Sturmian bounds for HeH₄⁵⁺ as a trigonal umbrella

Nucleus 1 (charge 1) is at (0,0,0); nuclei 2–4 (charge 1) are at height z = −0.48, 0.72 from the z axis, at azimuths 0°, 120° and 240°; nucleus 5 (charge 2) is at (0,0,1.2). They are held fixed. An electron in ℝ³, at distances r₁, …, r₅ from them, has H = −½Δ − 1/r₁ − 1/r₂ − 1/r₃ − 1/r₄ − 2/r₅ in atomic units. We enclose its ground energy E.

Bounds are rounded outwards (lower ones down, upper ones up), and the ratios Mv/v up for E's lower bound and down for its upper one. Gaps and percentages of −E come from the printed bounds.

The point group C₃v makes the sites within {2–4} equivalent. The table gives the distances Rᵢⱼ, the potential of the other charges Zⱼ, and ⟨H⟩ (rounded up) in each nucleus's own 1s orbital. Distances, overlaps and matrices are shown rounded, but used unrounded.
site | to 1 | to 2 | to 3 | to 4 | to 5 | Σ Zⱼ/Rᵢⱼ | 1s energy
1 | 0 | 0.865 | 0.865 | 0.865 | 1.2 | 5.13 | −4.15
2 | 0.865 | 0 | 1.25 | 1.25 | 1.83 | 3.85 | −3.59
5 | 1.2 | 1.83 | 1.83 | 1.83 | 0 | 2.47 | −4.44
Site 5 gives E ≤ −4.44, and merging all 6 units of charge gives E ≥ −18.

In the inner product of −½Δ + k²/2, k/rᵢ = Σₙ Pᵢₙ/n, where Pᵢₙ projects on the n² Sturmians of shell n about site i (hydrogen orbitals, all with exponent k). So H ≥ −k²/2 exactly when K = Σ ZᵢPᵢₙ/n is at most k (Birman–Schwinger). Past shell N, replacing 1/n by 1/(N+1) raises K and gives a lower bound on E, while replacing it by 0 gives an upper bound. As Σₙ Pᵢₙ = 1, either leaves a finite matrix.

For N = 1, K ≤ 3 + ½Σ ZᵢPᵢ₁, and that sum's nonzero eigenvalues are those of Mᵢⱼ = S(Rᵢⱼ)Zⱼ, with the overlap S(R) = (1+kR)e^(−kR). For a positive v, the top one lies between the least and greatest (Mv)ᵢ/vᵢ (Collatz–Wielandt). At k = 4.1, S(0.865) = 0.131, S(1.2) = 0.043, S(1.25) = 0.037 and S(1.83) = 0.0047. Here are M, with its columns summed over equivalent sites, and a v:
M | 1 | 2–4 | 5 | v | Mv/v
1 | 1 | 0.393 | 0.086 | 1 | 1.480
2 | 0.131 | 1.074 | 0.009 | 1 | 1.214
5 | 0.043 | 0.014 | 2 | 1 | 2.058
So K ≤ 3 + 2.058/2 ≤ 4.1, and E ≥ −8.405.
For the upper bound, K ≥ Σ ZᵢPᵢ₁. At k = 2.3, S(0.865) = 0.409, S(1.2) = 0.238, S(1.25) = 0.220 and S(1.83) = 0.078. Here are M, with its columns summed over equivalent sites, and a v:
M | 1 | 2–4 | 5 | v | Mv/v
1 | 1 | 1.226 | 0.476 | 5 | 2.306
2 | 0.409 | 1.439 | 0.155 | 3 | 2.431
5 | 0.238 | 0.233 | 2 | 6 | 2.314
So K reaches 2.306 ≥ 2.3, and E ≤ −2.645.

More shells, with k tuned, give these bounds in interval arithmetic. Only functions invariant under C₃v are needed, as the ground state is positive.
N | functions | tail 6/(N+1) | lower | upper | gap/(−E) | time
1 | 3 | 3 | −8.02 | −2.70 | 104% | 20 ms
2 | 10 | 2 | −5.75 | −3.94 | 35% | 10 ms
3 | 22 | 3/2 | −5.27 | −4.78 | 9.6% | 10 ms
4 | 42 | 6/5 | −5.18 | −5.03 | 2.9% | 20 ms
6 | 110 | 6/7 | −5.142 | −5.097 | 0.88% | 20 ms
8 | 228 | 2/3 | −5.133 | −5.111 | 0.43% | 50 ms
12 | 664 | 6/13 | −5.1274 | −5.1198 | 0.15% | 0.4 s
16 | 1458 | 6/17 | −5.1259 | −5.1223 | 0.070% | 1.9 s
17 | 1725 | 1/3 | −5.1257 | −5.1226 | 0.061% | 2.8 s
From N = 8 to 17 the gap falls like N^−2.6. The upper bound passes site 5's −4.44 by N = 3. An uncertified Ritz calculation in 224 Gaussians gives −5.1244.

A cut only misprices the weight beyond it. Here, uncertified, are the N = 17 trial state's weights ⟨Pᵢₙ⟩ in percent, the Gaussians' ⟨1/rᵢ⟩ = −∂E/∂Zᵢ, and the same derivative of the N = 2 lower bound.
site | n=1 | 2 | 3 | 4 | 5 | n>5 | ⟨1/rᵢ⟩ | at N=2
1 | 53.1 | 33.3 | 7.3 | 3.3 | 0.9 | 2.1 | 1.54 | 1.33
2 | 15.3 | 35.5 | 32.3 | 8.9 | 2.8 | 5.2 | 0.992 | 1.08
5 | 26.6 | 23.0 | 27.3 | 16.9 | 3.7 | 2.5 | 1.11 | 2.75
So ⟨−½Δ⟩ ≈ −5.124 + 1.54 + 3×0.992 + 2×1.11 ≈ 1.6. Cutting only some sites from 12 shells to 2 drops the lower bound from −5.128 to −5.517 for {2–4} (7.6% of −E), −5.259 for {5} (2.6%) and −5.151 for {1} (0.45%).

Changing the charge of {5}, at N = 12:
charge | E
0.5 | [−3.9276, −3.9252]
1 | [−4.2766, −4.2738]
1.5 | [−4.6587, −4.6552]
2 | [−5.1274, −5.1198]
2.5 | [−5.880, −5.847]
3 | [−7.109, −7.026]
E is concave in it, with slope −⟨1/r₅⟩. So the chords from 2 to 1.5 and 2.5 prove 0.92 ≤ ⟨1/r₅⟩ ≤ 1.53.